Quantum bond vibrations in a C₁₈H₁₄ skeleton with one four-membered ring and two six-membered rings

In a Su–Schrieffer–Heeger model without Coulomb terms, 18 π electrons in all, each of spin ½, move on 18 carbon atoms, bonded along 1–2–3–4–5–6–7–8–9–10–11–6, 5–18, 7–13–14–15–16–17–12–13, 8–12. The one-electron matrix h has −t on each of the 20 bonds, and each t is the coordinate of its own untruncated oscillator, with the potential (t − 1)²/κ and the quantum ω. In units of an unstrained bond's hopping, κ = 0.4 and ω = 0.1. Enclose the ground energy E, counted from the free oscillators' zero-point energy.

Bounds are rounded outwards (lower ones down, upper ones up), and both terms of a bond's energy are rounded so as to lower it. The tables' gaps come from the printed numbers.

At t = 1, det(x + h) = (x² − 3)(x¹⁶ − 17x¹⁴ + 109x¹² − 342x¹⁰ + 570x⁸ − 506x⁶ + 225x⁴ − 44x² + 3). The occupied Hückel levels are −2.573, −2.039, −1.732, −1.463, −1.334, −1.129, −0.805, −0.472, −0.394, which before rounding give −23.883. A Lewis structure that doubles 1–2, 3–4, 5–18, 6–11, 7–8, 9–10, 12–17, 13–14, 15–16, at t = 1.4, gives E ≤ −9·2.4 = −21.6.

At any geometry the electrons' energy is at least −tr|X|, with X = h − μ, and tr|X| ≤ tr(A + XA⁻¹X)/2 for every matrix A > 0. That is quadratic in the t's, so H lies above a set of softened harmonic oscillators. For μ = 0 and a diagonal A, each atom adds −A/2. A bond gains −ct², with c the mean of 1/A on its two atoms, and its ground energy is −c/(1 − κc) + (ω/2)(√(1 − κc) − 1).
A = 1.9, as in McClelland's bound, gives E ≥ −18·0.95 − 20(0.6667 + 0.0056) = −30.546. Better, take A = 1.3 on the two atoms with one bond, 1.8 on the ten atoms with two bonds and 2.2 on the six atoms with three bonds:
one bond of type 1–2: c = 155/234, 1 − κc = 86/117, energy −0.9012 − 0.0072
one bond of type 1–3: c = 175/286, 1 − κc = 108/143, energy −0.8102 − 0.0066
seven bonds of type 2–2: c = 5/9, 1 − κc = 7/9, energy −0.7143 − 0.006
five bonds of type 2–3: c = 50/99, 1 − κc = 79/99, energy −0.633 − 0.0054
six bonds of type 3–3: c = 5/11, 1 − κc = 9/11, energy −0.5556 − 0.0048
So E ≥ −(2·1.3 + 10·1.8 + 6·2.2)/2 − 1·0.9084 − 1·0.8168 − 7·0.7203 − 5·0.6384 − 6·0.5604 = −30.2217.

From above, relaxing the bonds to t = 1 + κp, with p the bond order, moves the levels to −3.11, −2.51, −2.20, −1.83, −1.65, −1.41, −1.05, −0.69, −0.60, at an elastic cost of 3.112. From the unrounded levels, that determinant gives E ≤ −26.967, and mixing in states with one phonon and one electron–hole pair gives E ≤ −27.007 (40 ms). The unrounded levels' HOMO–LUMO gap goes from 0.788 to 1.196. The tables give upper minus lower bound relative to the upper bound's gain over Hückel, here 3.124. The choice A = |X|, with μ at the Fermi level, makes the inequality exact at one geometry. At the relaxed one its diagonal is 1.23, 1.72, 1.61, 1.58, 1.98, 1.92, 1.80, 1.84, 1.64, 1.67, 1.62, 1.84, 1.85, 1.65, 1.66, 1.66, 1.66, 1.13. The first two rows are worked above, and each later bound is a separate certificate with a full matrix A.
A | E ≥ | gap
a number | −30.546 | 113%
by number of bonds | −30.2217 | 103%
|X| with every t ≈ 1.24 | −27.280 | 8.7%
|X| at the relaxed geometry | −27.137 | 4.2%
optimized (10 ms) | −27.136 | 4.1%

At the relaxed geometry the comparison potential touches the true one and is convex, so for classical nuclei that geometry is the global minimum (to 10⁻⁶ in energy). The optimized A leaves frequencies of 0.74 to 0.91 times ω. Against the determinant it loses 0.169, 0.77% of that in the potential's minimum and 99.23% in zero-point energy, while the phonon admixture gains 0.040. Uncertified:
bonds | Hückel p | relaxed t | mean t in the lower bound
1–2 | 0.87 | 1.36 | 1.36
2–3 | 0.48 | 1.17 | 1.17
3–4 | 0.80 | 1.34 | 1.33
4–5 | 0.45 | 1.16 | 1.16
5–6 | 0.38 | 1.14 | 1.14
5–18 | 0.81 | 1.34 | 1.33
6–7 | 0.63 | 1.26 | 1.26
6–11, 7–8 | 0.57 | 1.23 | 1.23
7–13 | 0.28 | 1.10 | 1.10
8–9, 12–17, 13–14 | 0.68 | 1.28 | 1.27
8–12 | 0.26 | 1.09 | 1.10
9–10 | 0.61 | 1.24 | 1.24
10–11 | 0.70 | 1.28 | 1.28
12–13 | 0.56 | 1.23 | 1.22
14–15, 16–17 | 0.62 | 1.25 | 1.25
15–16 | 0.69 | 1.28 | 1.28

one change | range of relaxed t | E ≥, relaxed A | E ≥, optimized A | E ≤ | gap
ω = 0.03 | as above | −27.019 | −27.019 | −26.980 | 1.3%
ω = 0.3 | as above | −27.476 | −27.464 | −27.077 | 12%
ω = 0.5 | as above | −27.814 | −27.783 | −27.136 | 20%
ω = 1 | as above | −28.660 | −28.548 | −27.253 | 38%
κ = 0.1 | 1.03 to 1.09 | −24.698 | −24.698 | −24.660 | 4.9%
κ = 0.2 | 1.05 to 1.18 | −25.512 | −25.511 | −25.440 | 4.6%
κ = 0.3 | 1.07 to 1.27 | −26.325 | −26.324 | −26.223 | 4.3%
κ = 1.2 | 1.22 to 2.13 | −33.658 | −33.654 | −33.361 | 3.1%
κ = 1.5 | 1.26 to 2.43 | −36.116 | −36.112 | −35.774 | 2.8%